Contact forces on a line: energy bounds for AAB, AAC and AABC with masses 2 : 1 : 1

Particles on a continuous line, at zero total momentum, have H = Σpᵢ²/2mᵢ − Σgᵢⱼ δ(xᵢ − xⱼ), with ħ = 1, masses m_A = 2, m_B = 1 and m_C = 1, and couplings g_AA = 2, g_AB = 1, g_AC = 4 and g_BC = 0. Like particles are bosons. Bound the bottom E of the spectrum of AAB, AAC and AABC, and test its stability.

Bounds given as decimals are rounded outwards (lower ones down, upper ones up), and decimal values of ε down. Percentages come from the printed numbers.

Pairs. If the kinetic energy is shared out as Σaᵢⱼpᵢⱼ², with pᵢⱼ conjugate to xᵢ − xⱼ, each attractive pair contributes at least −g²/4a. With μ the reduced mass, the naive a = 1/[2μ(N − 1)], for N particles, drops the pairs' overall motion, and Hall and Post's a = (mᵢ + mⱼ)/(2μΣm) does not. Their optimized version also mixes spectators' momenta into each pᵢⱼ (particles are numbered alphabetically). Percentages are gaps to the best upper bound, relative to its size.
For AAB, the attractive pairs AA and AB get a = (1/4, 3/8) and E ≥ −4 + 2 × (−2/3) = −16/3 (67%), or a = (2/5, 9/20) and E ≥ −5/2 + 2 × (−5/9) = −65/18 (13%). With p₁₂ = (p₁ − p₂)/2 and p₁₃ = (p₁ − p₃)/2 + (3/10)p₂, the shares can be a = (0.4691, 0.3858), rounded down, and E ≥ −3.428 (7.1%).
For AAC, the attractive pairs AA and AC get a = (1/4, 3/8) and E ≥ −4 + 2 × (−32/3) = −76/3 (52%), or a = (2/5, 9/20) and E ≥ −5/2 + 2 × (−80/9) = −365/18 (21%). With p₁₂ = (p₁ − p₂)/2 and p₁₃ = (p₁ − p₃)/2 + (1/36)p₂, the shares can be a = (0.2611, 0.5355), rounded down, and E ≥ −18.77 (12%).
For AABC, the attractive pairs AA, AB and AC get a = (1/6, 1/4, 1/4) and E ≥ −6 + 2 × (−1) + 2 × (−16) = −40 (121%), or a = (1/3, 3/8, 3/8) and E ≥ −3 + 2 × (−2/3) + 2 × (−32/3) = −77/3 (42%). With p₁₂ = (p₁ − p₂)/2, p₁₃ = (p₁ − p₃)/2 + (89/211)p₂ + (185/422)p₄ and p₁₄ = (p₁ − p₄)/2 + (1/35)p₂ + (9/70)p₃, the shares can be a = (0.2583, 0.3273, 0.5346), rounded down, and E ≥ −20.37 (13%).

Orderings. Cut space into the orderings of the particles, and split each contact's g into shares y and y′ for the two orderings that meet there. In one ordering, give the particles numbers u that step up by y from left to right. Completing the squares |∂ᵢΨ + 2mᵢuᵢΨ|², with Σmu shifted to 0, absorbs those shares and leaves the energy ε = −2[Σmu² − (Σmu)²/Σm], so E ≥ min ε. One choice is y = g/2. Another is Barta's, 2mᵢuᵢ = −∂ᵢ ln ψ for ψ = exp(−Σκᵢⱼ|xᵢ − xⱼ|) with κ = μg, and then ε is ψ's local energy. Mirror images are counted together.
For AAB, κ = 2 (AA) and 2/3 (AB).
ordering | ε for y = g/2 | 2mu from ψ | its ε
AAB | −18/5 | −8/3, 4/3, 4/3 | −28/9
ABA | −2 | −8/3, 0, 8/3 | −32/9
Halving is limited by AAB, where u = (0, 1, 3/2) and E ≥ −2[17/4 − (7/2)²/5] = −18/5 (12%). Barta's choice is limited by ABA, and gives E ≥ −32/9 (11%).
For AAC, κ = 2 (AA) and 8/3 (AC).
ordering | ε for y = g/2 | 2mu from ψ | its ε
AAC | −12 | −14/3, −2/3, 16/3 | −178/9
ACA | −32 | −14/3, 0, 14/3 | −98/9
Halving is limited by ACA, where u = (0, 2, 4) and E ≥ −2[36 − 10²/5] = −32 (92%). Barta's choice is limited by AAC, and gives E ≥ −178/9 (18%).
For AABC, κ = 2 (AA), 2/3 (AB), 8/3 (AC) and 0 (BC).
ordering | ε for y = g/2 | 2mu from ψ | its ε
AABC | −14/3 | −16/3, −4/3, 4/3, 16/3 | −68/3
AACB | −56/3 | −16/3, −4/3, 16/3, 4/3 | −68/3
ABAC | −149/12 | −16/3, 0, 0, 16/3 | −64/3
ABCA | −14 | −16/3, 0, 0, 16/3 | −128/9
ACAB | −509/12 | −16/3, 0, 4, 4/3 | −12
BAAC | −63/4 | −4/3, −4, 0, 16/3 | −172/9
Halving is limited by ACAB, where u = (0, 2, 4, 9/2) and E ≥ −2[225/4 − (29/2)²/6] = −509/12 (135%). Barta's choice is limited by AABC, and gives E ≥ −68/3 (25%).

Best shares. Maximizing min ε, with y + y′ ≥ g at each contact, is a convex problem, whose solution is rounded here. The last column compares its multipliers with the orderings' probabilities in the best one-term trial state, each rounded so that they add up to 1. For AAB:
ordering | y | ε | probability
AAB | 1, 0.367 | −3.203 | 0.785 / 0.794
ABA | 0.633, 0.633 | −3.206 | 0.215 / 0.206
So E ≥ −3.206, and with six decimals in y, E ≥ −3.2034 (0.053%, 0.05 s).
For AAC:
ordering | y | ε | probability
AAC | 1, 2.55 | −16.89 | 0.704 / 0.667
ACA | 1.45, 1.45 | −16.82 | 0.296 / 0.333
So E ≥ −16.89, and with six decimals in y, E ≥ −16.87 (0.96%, 0.01 s).
For AABC:
ordering | y | ε | probability
AABC | 1, 0.9, 1.68 | −18.21 | 0.073 / 0.069
AACB | 1, 2.58, −1.68 | −18.21 | 0.260 / 0.238
ABAC | 1.21, 0.1, 2.38 | −18.18 | 0.085 / 0.076
ABCA | 1.4, 0, 1.62 | −18.28 | 0.067 / 0.071
ACAB | 1.45, 1.42, −0.4 | −18.25 | 0.230 / 0.263
BAAC | −0.21, 1, 2.55 | −18.24 | 0.285 / 0.283
So E ≥ −18.28, and with six decimals in y, E ≥ −18.23 (0.83%, 0.03 s).

Upper bounds. The state exp(−Σ c × gap between neighbours) is continuous if each rate c depends only on the two groups that the gap separates, and an ordering then has weight Π1/c, as does its mirror image.
For AAB, ψ has c = 8/3 (A|AB) and 4/3 (B|AA), and the weighted mean of its ε gives E ≤ −16/5. Rates (2.7, 1.4) give −3.2002, and a sum of six such terms gives −3.2017 (0.2 s).
For AAC, ψ has c = 14/3 (A|AC) and 16/3 (C|AA), and the weighted mean of its ε gives E ≤ −182/11. Rates (5, 5) give −16.66, and a sum of six such terms gives −16.71 (0.2 s).
For AABC, ψ has c = 16/3 (A|ABC), 4/3 (B|AAC), 16/3 (C|AAB), 20/3 (AA|BC) and 16/3 (AB|AC), and the weighted mean of its ε gives E ≤ −376/21. Rates (5.6, 1.5, 5.2, 6.3, 5.7) give −18.02, and a sum of six such terms gives −18.08 (2.2 s).

Result. The same method bounds the fragments, whose energies are the break-up thresholds. For AAB, −3.2034 ≤ E ≤ −3.2017. The thresholds obey E(AA) ≥ −2 and E(AB) ≥ −1/3, so AAB is stable by at least 1.2. For AAC, −16.87 ≤ E ≤ −16.71. The thresholds obey E(AC) ≥ −16/3 and E(AA) ≥ −2, so AAC is stable by at least 11. For AABC, −18.23 ≤ E ≤ −18.08. The thresholds obey E(AAC) ≥ −16.87, E(ABC) ≥ −5.71, E(AC) + E(AB) ≥ −5.67 and E(AAB) ≥ −3.21, and the rest are no lower than the last, so AABC is stable by at least 1.2.